Hooke's atom, between two solvable couplings

Two electrons in ℝ³ have H = ½(p₁² + p₂² + r₁² + r₂²) + V in oscillator units, with V = 10/r at distance r. In atomic units that is ω = 1/100. E is the lowest level with relative angular momentum 3 (a triplet) and an unexcited centre of mass.

Bounds are rounded outwards (lower ones down, upper ones up), and λ's fraction of the way between the solvable couplings is rounded down. Relative errors come from the printed numbers.

Write the state as f(r) times the free r³ exp(−r²/4). On f, H = 6 + K + V, and means ⟨…⟩ have the weight r⁸ exp(−r²/2). Here Krᵏ = k rᵏ − k(k + 7) rᵏ⁻². With V = λ/r and ε = E − 6, f = Σcₖrᵏ needs k(k + 7)cₖ = λcₖ₋₁ + (k − 2 − ε)cₖ₋₂, with c₀ = 1.

To end at degree 3 the series needs ε = 3, and then c₁ = (1/8)λ, c₂ = −1/6 + (1/144)λ², c₃ = −(1/72)λ + (1/4320)λ³ and c₄ = 1/264 − (1/2112)λ² + (1/190080)λ⁴. The largest zero of c₄, λ² = 45 + √1305, λ ≈ 9.00693, gives the nodeless ground state f ≈ 1 + 1.126r + 0.3967r² + 0.04404r³.

To end at degree 4 the series needs ε = 4, and then c₁ = (1/8)λ, c₂ = −2/9 + (1/144)λ², c₃ = −(43/2160)λ + (1/4320)λ³, c₄ = 1/99 − (73/95040)λ² + (1/190080)λ⁴ and c₅ = (713/1425600)λ − (19/1140480)λ³ + (1/11404800)λ⁵. The largest zero of c₅, λ² = 95 + √3321, λ ≈ 12.3543, gives likewise f ≈ 1 + 1.544r + 0.8377r² + 0.1905r³ + 0.01542r⁴.

ε(λ) is concave, being a minimum of linear functions, and λ = 10 lies at least 0.29667 of the way from 9.00693 to 12.3543, so ε ≥ 3 + 0.29667 ≥ 3.2966. The two exact states, used as trial states, give the tangents 3 + 0.99307 × 0.30655 ≤ 3.3045 and 4 − 2.3543 × 0.29137 ≤ 3.3141, whose slopes are their means of 1/r. The chord can be rescaled. Give the first problem 0.71 of the relative kinetic energy and 0.677 of the trap, and the second the rest. They use 9.00693(0.71³ × 0.677)^¼ + 12.3543(0.29³ × 0.323)^¼ ≈ 9.9999 of λ, so ε ≥ (15/2)√(0.71 × 0.677) + (17/2)√(0.29 × 0.323) − 9/2 ≥ 3.30124.

At λ = 10 itself, take ε = 3.286, the best from a scan, and stop at degree 4, working with exact coefficients and rounding only for display:
f ≈ 1 + 1.25r + 0.51189r² + 0.075380r³ + 0.0021706r⁴
(K + V − 3.286)f ≈ 0.0001476r³ + 0.001550r⁴.
Both are positive, so Barta gives ε ≥ 3.286.
With 3.379 and degree 3:
f ≈ 1 + 1.25r + 0.50672r² + 0.069782r³
(K + V − 3.379)f ≈ −0.0009459r² − 0.02645r³.
Their signs differ everywhere, so the mean energy is lower and ε ≤ 3.379.

⟨Krᵏ⟩ = 0 and ⟨r⟩ = μ = (128/35)√(2/π) ≈ 2.917978 give ⟨r²⟩ = 9, ⟨r³⟩ = 10μ, ⟨r⁴⟩ = 99, ⟨r⁵⟩ = 120μ, ⟨r⁶⟩ = 1287, ⟨r⁷⟩ = 1680μ and ⟨r⁸⟩ = 19305. So Barta's unrounded f has ⟨f²⟩ ≈ 159.13, mean 3.286 + 0.01605835 and variance 4.779×10⁻⁵. The series ends at degree 5 with one change of sign at λ ≈ 9.405, where the second level is therefore at least 5, and it rises with λ, so Temple subtracts 4.779×10⁻⁵/(5 − 3.30205835).

Against the estimate ε ≈ 3.30203285 from 14 powers:
method | ε | relative error
chord | ≥ 3.2966 | 0.16%
rescaled chord | ≥ 3.30124 | 0.024%
series of degree 4 | ≥ 3.286 | 0.49%
Temple | ≥ 3.3020302 | 8.0×10⁻⁵%
better tangent | ≤ 3.3045 | 0.075%
series of degree 3 | ≤ 3.379 | 2.3%
mean of Barta's f | ≤ 3.302059 | 0.00079%
Hence 9.3020302 ≤ E ≤ 9.302059.